The shared proton in XeHXe⁺

In XeHXe⁺, let x be the part of the nuclei's displacement that changes sign when the proton moves from one Xe to the other, and y the accompanying part that does not, in mass-weighted units of 0.240 and 0.975 √u Å. In cm⁻¹, on the whole plane,

H = −292 ∂²/∂x² − 17.7 ∂²/∂y² + V(x) + 288(y − x²)², V = 554.2x² − 32.4x⁴ + 6.4x⁶.

The surface (with its sixth-order term set by hand, so that it rises far out) was fitted to CCSD(T)/def2-TZVPP energies near the valley, for |x| ≤ 1.25 (rms error 6 cm⁻¹); the rounded numbers define H. With other modes frozen and an approximate barrier, its splittings can be far from the molecule's. Bound the lowest levels that are even and odd in x, E₀ and E₁, and δ = E₁ − E₀. All claims are about this model, not about experiment.

Bounds, including intermediate ones and derived ones, are rounded outwards (lower ones down, upper ones up). Percentages and values of δ come from the printed numbers.

The valley y = x² has one minimum, at the centre. At each x, the motion in y is an oscillator with ground energy √(17.7·288) ≥ 71.397. Replacing it by that number lowers H (Brattsev and Epstein's form of the Born–Oppenheimer bound). The remaining −292 d²/dx² + V has certified levels above 393.868 and 1174.268, so E₀ and E₁ are at least 465.265 and 1245.665.

The same oscillator state, f(x)exp(−a(y − x²)²/2) with a = √(288/17.7), gives Born and Huang's upper bounds. Its dependence on x adds 2·292·ax² ≤ 2355.8x² to V, and the levels are at most 991.135 and 2827.233. Holding the Gaussian at y = 0.29 instead turns V into 24.2208 + 387.16x² + 255.6x⁴ + 6.4x⁶, and gives 523.782 and 1503.074.

For a convergent lower bound, set aside 0.2 of the spring as a fixed oscillator:

288(y − x²)² = 57.6(y − 0.29)² + 230.4S² − (57.6/0.8)(x² − 0.29)², S = y − 0.29 − (x² − 0.29)/0.8.

V plus the negative term is about −10484.06 + 1126.36x² + (62 + 6.4x²)(x² − 13)². So H is two oscillators, with quanta 1147.0 and 63.860, plus squares. Bazley and Fox's S² ≥ SPS, with P the projector on products of N states in x, of one parity, and L in y, and the like for the other squares, leaves a finite matrix. The upper ends are Ritz values in (N + 2) × (L + 1) states. Past 8 × 6, each row is the tightest on E₀ of three sizes tried.

N × L | E₀ | E₁ | δ | time
3 × 2 | [−2085, 525] | [−1072, 1414] | [−1597, 3499] | 20 ms
4 × 3 | [194, 525] | [1096, 1410] | [571, 1216] | 20 ms
6 × 4 | [517.4, 521.5] | [1350, 1408] | [828, 891] | 30 ms
8 × 6 | [520.34, 520.89] | [1405.6, 1407.0] | [884.7, 886.7] | 40 ms
8 × 11 | [520.7722, 520.7803] | [1406.8388, 1406.8428] | [886.058, 886.071] | 70 ms
8 × 19 | [520.778278, 520.778298] | [1406.84188, 1406.84216] | [886.06358, 886.06389] | 200 ms

This passes the adiabatic lower bound at 6 × 4. Relative to the zero-point energy 521, that bound is off by 11%, Born and Huang's by 90% and the fixed Gaussian's by 0.58%. For this model of XeHXe⁺, the best bounds above give 886.06358 ≤ δ ≤ 886.06389. Differences of one-sided bounds are not bounds: the valley alone gives δ ≈ 780.4 (too low), Born and Huang's state gives δ ≈ 1836.098 (too high) and the fixed Gaussian gives δ ≈ 979.292 (too high).

Gaps and ratios use the printed bounds unless stated. Intermediate decimals and uncertified values are each rounded from full precision.